Pairing of 16 active spin-½ fermions in an evenly spaced ladder of 10-fold levels: quasi-spin bounds

The model keeps three levels at ε = 0, 1, 2 (in model units), with room for Ω = 5, 5, 5 time-reversed pairs. All 16 spin-½ fermions are paired (seniority 0). With p_j pairs in level j, and S₊ = Σ S_j₊ creating a pair in any state,
H = 2 p₂ + 4 p₃ − G S₊S₋, G = 0.15.
Bound the lowest energy E in this sector.

Bounds are rounded outwards (lower ones down, upper ones up), and the terms that go into them to the safe side. Gaps come from the printed numbers, unless stated otherwise.

The levels are quasi-spins 5/2, 5/2, 5/2, with S_j₊S_j₋ = p_j(Ω_j − p_j + 1). The Fermi sea p = (5, 3, 0) gives E ≤ 6 − 0.15·(5·1 + 3·3) = 3.9. The total quasi-spin is ≤ 15/2, so its Casimir gives S₊S₋ ≤ 8·8 = 64 and E ≥ 6 − 0.15·64 = −3.6. The state φ that attains 64 fills each level to 8/15, and has energy (8/15)·30 − 9.6 ≤ 6.400.

Schur complement. The state φ draws 8 of 15 places without replacement, so its energy variance is (8·7/14)·[100/15 − (30/15)²] ≤ 10.6667. Orthogonal to φ the quasi-spin is ≤ 13/2, so S₊S₋ ≤ 7·7 and H ≥ 6 − 0.15·49 = −1.35. The lower root of (6.4 − E)(−1.35 − E) = 10.6667 gives E ≥ −2.543.

Cauchy–Schwarz. Here the hole ordering S₊S₋ = S₋S₊ + 1 does better. With weights w = 0.27, 0.37, 0.36 of sum 1, S₋S₊ ≤ Σ S_j₋S_j₊/w_j, so H ≥ Σ f_j(p_j) − 0.15 with convex f_j:
f₁ = −(0.15/0.27)(p + 1)(5 − p), increments −1.667, −0.556, 0.556, 1.667, 2.778
f₂ = 2 p − (0.15/0.37)(p + 1)(5 − p), increments 0.784, 1.595, 2.405, 3.216, 4.027
f₃ = 4 p − (0.15/0.36)(p + 1)(5 − p), increments 2.750, 3.583, 4.417, 5.250, 6.083
The 8 smallest increments end at 2.750 (next: 2.778) and give p = (4, 3, 1), so E ≥ −2.7778 + 2.7567 + 0.6666 − 0.15 ≥ 0.495.

Two-level pieces. Write H as a sum of two pieces, each with one step of the spectrum and a share of G, so that E is at least the sum of their minima. With q pairs above level k, a piece is tridiagonal in q, for two quasi-spins that Perron–Frobenius makes maximal.
k | piece | quasi-spins | q | lowest ≥
1 | 2 q − 0.066 S₊S₋ | 5/2, 5 | 3 to 8 | 3.7089
2 | 2 q − 0.084 S₊S₋ | 5, 5/2 | 0 to 5 | −2.6408
Piece 1 has diagonal (4.086, 5.624, 7.426, 9.492, 11.822, 14.416) and off-diagonal −0.066·(√140, √240, √270, √224, √120). Shifted by −3.7089, its pivots are 0.377, 0.298, 0.208, 0.127, 0.409, 9.4 > 0.
Piece 2 has diagonal (−2.016, −0.772, 0.808, 2.724, 4.976, 7.564) and off-diagonal −0.084·(√120, √224, √270, √240, √140). Shifted by 2.6408, its pivots are 0.625, 0.514, 0.372, 0.237, 0.461, 8.1 > 0.
Summing both, E ≥ 1.068.

Barta. No off-diagonal element of H is positive, so E is at least the least local energy Hψ/ψ of any ψ > 0. With the amplitude Π x_j^p_j on each placement of the 8 pairs, Hψ/ψ = Σ 2ε_j p_j − G[8 + (Σ p_j/x_j)(Σ (Ω_j − p_j) x_j)]. For x = 1, 0.604, 0.245, the five lowest of the 27 fillings p and the highest are
(5, 3, 0): 6 − 0.15·(8 + 9.9669·2.433) ≥ 1.162
(0, 3, 5): 26 − 0.15·(8 + 25.3751·6.208) ≥ 1.170
(3, 0, 5): 20 − 0.15·(8 + 23.4082·5.02) ≥ 1.173
(1, 2, 5): 24 − 0.15·(8 + 24.7195·5.812) ≥ 1.249
(2, 1, 5): 22 − 0.15·(8 + 24.0638·5.416) ≥ 1.250
(1, 5, 2): 18 − 0.15·(8 + 17.4415·4.735) ≥ 4.412
So E ≥ 1.162.

The projected BCS state (S₁₊ + 0.41 S₂₊ + 0.15 S₃₊)⁸|0⟩/8! has a squared norm of about 0.147, the t⁸ coefficient of (1 + t)⁵ (1 + 0.1681 t)⁵ (1 + 0.0225 t)⁵. It has ⟨p⟩ ≈ 4.51, 2.85, 0.641 and, from unrounded values, Σ 2ε_j⟨p_j⟩ ≤ 8.27131 and ⟨S₊S₋⟩ ≥ 41.12643, so E ≤ 8.27131 − 0.15·41.12643 ≤ 2.1024. Barta's least and greatest local energies Hψ/ψ for a converged ψ > 0 (27 components, 9 ms) give 2.0861 ≤ E ≤ 2.0862, with ⟨p⟩ ≈ 4.51, 2.85, 0.645. That upper bound is a gain of 1.8138 on the sea, of which this projected state misses 0.89%.

The column G = 0.15 gives the gap from each lower bound above to 2.0862, as a share of that gain. The other two use their own gains, and retuned, unrounded bounds.
method | G = 0.0375 | G = 0.15 | G = 0.6 | time
Casimir | 2265% | 313% | 42% | <1 ms
Schur | 2842% | 255% | 12% | <1 ms
Cauchy–Schwarz | 610% | 88% | 38% | 20 ms
two-level pieces | 499% | 56% | 1.8% | 7 ms
Barta | 244% | 51% | 2.6% | 20 ms